Glauber dynamics of the Ising model with mixed couplings in a field on the square lattice with diagonals

Every site of the square lattice with diagonals (each site has 4 axial bonds and 4 diagonal bonds) has a spin + or −. A configuration's weight has a factor 9/10 per axial bond with equal spins, 5/4 per diagonal bond with equal spins and 3 per +. At rate 1 each site is redrawn given the rest. Bound the generator's least nonzero decay rate Δ, for all large periodic systems whose sides are multiples of 6 cells.

All bounds and ranges are rounded outwards (lower limits down, upper ones up). The percentage width comes from the printed bounds.

Dobrushin's bound. A one-site difference between two coupled copies heals at rate 1. It spreads to a neighbour no faster than its influence, the total variation by which it changes that neighbour's law. So Δ ≥ 1 − Σ influence. Throughout, outside neighbours are treated as independent, even if shared or adjacent, which only adds cases. A site's law, as one neighbour (the partner) changes, with one row for each value of its odds:
other neighbours | odds +:− without the partner | P(+) if the partner is +, − | influence (decimals rounded up)
axial bond (largest only):
axial +++, diagonal ++−− | 2187:1000 | 19683/29683, 243/343 | 0.0454
axial +++, diagonal +−−− | 4374:3125 | 19683/35308, 972/1597 | 0.0512
axial +++, diagonal −−−− | 69984:78125 | 314928/705553, 15552/31177 | 0.0525
axial ++−, diagonal +−−− | 216:125 | 972/1597, 48/73 | 0.0489
axial ++−, diagonal −−−− | 3456:3125 | 15552/31177, 768/1393 | 0.0525
axial +−−, diagonal +−−− | 32:15 | 48/73, 64/91 | 304/6643
axial +−−, diagonal −−−− | 512:375 | 768/1393, 1024/1699 | 0.0514
axial −−−, diagonal −−−− | 2048:1215 | 1024/1699, 4096/6283 | 0.0493
diagonal bond (largest only):
axial ++++, diagonal +−− | 19683:12500 | 19683/29683, 19683/35308 | 0.1057
axial ++++, diagonal −−− | 78732:78125 | 19683/35308, 314928/705553 | 0.1112
axial +++−, diagonal +−− | 243:125 | 243/343, 972/1597 | 0.0999
axial +++−, diagonal −−− | 3888:3125 | 972/1597, 15552/31177 | 0.1099
axial ++−−, diagonal +−− | 12:5 | 3/4, 48/73 | 27/292
axial ++−−, diagonal −−− | 192:125 | 48/73, 768/1393 | 0.1063
axial +−−−, diagonal −−− | 256:135 | 64/91, 1024/1699 | 0.1006
axial −−−−, diagonal −−− | 5120:2187 | 6400/8587, 4096/6283 | 0.0934
With the largest influences rounded up, 1 − (4·0.0525 + 4·0.1112) gives Δ ≥ 0.3452.

Pairs. Minus the generator is a sum H of projectors hₓ = 1 − (conditional average over site x), which commute unless adjacent, so H² ≥ H + Σ{h,h′} over bonds. Also {h,h′} ≥ −c(h + h′), with c the two sites' maximal correlation given the rest. The largest distinct values:
bond | their odds without each other | joint weights | c²
axial | 3456:3125, 3456:3125 | [[11943936,12000000], [12000000,9765625]] | 0.002756
diagonal | 78732:78125, 78732:78125 | [[6198727824,4920750000], [4920750000,6103515625]] | 0.01235
So the largest c on each bond equals the largest influence, and this gains nothing on Dobrushin.

Clusters. A semidefinite program shares the products in H² among the bonds and the connected sets of k sites, so that each set's Σb{h,h′} + Σah is ≥ 0 for every boundary. Then Δ ≥ 1 − Σa, summed over the sets that contain a site.
k | shapes | boundary cases | Δ ≥ (each a constant) | Δ ≥ (each a depends on the neighbours) | unknowns in the latter | seconds
2 | 2 | 420 | 0.3455 | 0.521 | 80 | 0.2
3 | 4 | 15160 | 0.352 | 0.533 | 512 | 46
Without the positive products of non-neighbours, k = 3 gives 0.528.

Upper bound. Δ ≤ ⟨H²⟩/⟨H⟩ for any test function. Take Σεₓuₓ, with u = 1, −1 on +, − and ε changing sign across axial bonds only. With dₓ = hₓuₓ, the ratio is 1 + 2Σ_bonds Re(ε*ε′)⟨dd′⟩/Σ_sites |ε|²⟨d²⟩. Each average lies between its extremes over all boundary conditions of a surrounding patch:
patch | ⟨d²⟩ | ⟨dd′⟩ axial | ⟨dd′⟩ diagonal | Δ ≤
14 sites (0.08 s) | 0.542 to 0.732 | 0.0178 to 0.0261 | −0.0684 to −0.0374 | 0.699
20 sites (0.8 s) | 0.596 to 0.72 | 0.0186 to 0.0234 | −0.0602 to −0.0401 | 0.674
Per cell, the last is 1 + (−4·0.0186 − 4·0.0401)/(0.72). So 0.533 ≤ Δ ≤ 0.674, a width of 21% of the upper bound.